Replacing an exponential by a rational function for a Yukawa well in three dimensions

(a) A particle in three dimensions has H = −∇² + V with V = 2r − 8e^(−r)/r (ħ²/2m = 1). E₀ is its lowest energy. Enclose E₀ using only rational arithmetic for the lower bound.
(b) As in (a), with V = 2r − 12e^(−r)/r.
(c) As in (a), with V = 2r − 60e^(−r)/r.

Bounds are rounded outwards (lower ones down, upper ones up). Gaps and percentages come from the rounded numbers as printed.

(a) The ground state has no node, so work among radial states. Here ∇²ψ = ψ″ + 2ψ′/r, with weight r².

For real W(r), integrating ‖ψ′ + Wψ‖² by parts gives H = A†A + U, with A = d/dr + W and U = V + div W − W², where div W = W′ + 2W/r (it is enough to treat ψ that vanish near r = 0). As A†A ≥ 0, E₀ ≥ inf U, and a number lies under U if the difference can be written with no negative term. Cutting the series of e^r makes the well deeper, so V may be replaced by a rational function under it.

With V ≥ 2r − 8/(r + r²) and W = (11r + 12)/(3(r + 1)),
  div W − W² = −(121r³ + 198r² + 9r − 72)/(9r(r + 1)²)
  (r + 1)²(U + 113/12) = 2r³ − r²/36 − 7r/6 + 5/12 = (r − 1/2)²(2r + 5/3) + 11r²/36 ≥ 0
so E₀ ≥ −113/12 > −9.4167.

With V ≥ 2r − 8/(r + r² + r³/2) and W = (374r + 401)/(100(r + 1)),
  div W − W² = −(139876r³ + 225148r² + 8501r − 80200)/(10000r(r + 1)²)
  r(r + 1)²(r² + 2r + 2)(U + 433/50) = 2r⁶ + 6681r⁵/2500 − 37r⁴/20 − 12349r³/10000 + 6251r²/5000 − 1701r/5000 + 1/25 = (r − 1/2)²[(r − 1/4)²(2r² + 2427r/500 + 64/25) + 3049r²/2500 + 10233r/40000] + 1023r⁵/1250 + 33r⁴/1250 ≥ 0
so E₀ ≥ −433/50 = −8.66.

Upper bound. With the true V, ψ = e^(−ar) has ⟨H⟩ = a² + 3/a − 8a(2a/(2a + 1))², least near a = 3.96. For a = 4, E₀ ≤ 16 + 3/4 − 32(8/9)² = −2765/324 < −8.5339.

So −8.6600 ≤ E₀ ≤ −8.5339, a gap of 0.80% of the kinetic energy (15.7). Numerically (uncertified) E₀ ≈ −8.53609. On the same scale the lower bounds −9.4167 and −8.6600 miss it by 5.6% and 0.79%, and the upper by 0.014%.

(b) With V ≥ 2r − 12/(r + r²) and W = (11r + 12)/(2(r + 1)),
  div W − W² = −(121r³ + 220r² + 54r − 48)/(4r(r + 1)²)
  (r + 1)²(U + 311/12) = 2r³ − r²/3 − 7r/6 + 5/12 = (r − 1/2)²(2r + 5/3) ≥ 0
so E₀ ≥ −311/12 > −25.917.

With V ≥ 2r − 12/(r + r² + r³/2) and W = (279r + 301)/(50(r + 1)),
  div W − W² = −(77841r³ + 140058r² + 33701r − 30100)/(2500r(r + 1)²)
  r(r + 1)²(r² + 2r + 2)(U + 2499/100) = 2r⁶ + 2317r⁵/1250 − 542r⁴/125 − 1087r³/1250 + 1858r²/625 − 563r/625 + 2/25 = (r − 3/4)²[(r − 1/5)²(2r² + 3376r/675 + 32/9) + 22009r³/33750 + 466r²/3375] + 6259r⁴/135000 + 152263r³/540000 ≥ 0
so E₀ ≥ −2499/100 = −24.99.

Upper bound. With the true V, ψ = e^(−ar) has ⟨H⟩ = a² + 3/a − 12a(2a/(2a + 1))², least near a = 5.94. For a = 59/10, E₀ ≤ 3481/100 + 30/59 − (354/5)(59/64)² < −24.851.

So −24.990 ≤ E₀ ≤ −24.851, a gap of 0.39% of the kinetic energy (35.3). Numerically (uncertified) E₀ ≈ −24.8535. On the same scale the lower bounds −25.917 and −24.990 miss it by 3.0% and 0.39%, and the upper by 0.0071%.

(c) With V ≥ 2r − 60/(r + r²) and W = 3(97r + 100)/(10(r + 1)),
  div W − W² = −3(28227r³ + 56260r² + 26090r − 2000)/(100r(r + 1)²)
  (r + 1)²(U + 3371/4) = 2r³ − 3r²/50 − 3r/10 + 1/20 = (r − 1/5)²(2r + 1/4) + (49/100)(r − 2/7)² ≥ 0
so E₀ ≥ −3371/4 = −842.75.

With V ≥ 2r − 60/(r + r² + r³/2) and W = 60(r + 1)/(r² + 2r + 2),
  div W − W² = −60(59r³ + 116r² + 52r − 4)/(r(r² + 2r + 2)²)
  (r² + 2r + 2)²(U + 6737/8) = 2r⁵ + 6801r⁴/8 + 6769r³/2 + 3213r² − 335r + 17/2 = (r − 1/20)²(2r³ + 34013r²/40 + 2000r + 3400) + 587811r³/400 + 173987r²/16000 ≥ 0
so E₀ ≥ −6737/8 = −842.125.

Upper bound. With the true V, ψ = e^(−ar) has ⟨H⟩ = a² + 3/a − 60a(2a/(2a + 1))², least near a = 30.0. For a = 30, E₀ ≤ 900 + 1/10 − 1800(60/61)² < −841.367.

So −842.125 ≤ E₀ ≤ −841.367, a gap of 0.084% of the kinetic energy (899). Numerically (uncertified) E₀ ≈ −841.3680. On the same scale the lower bounds −842.750 and −842.125 miss it by 0.15% and 0.084%, and the upper by 0.00011%.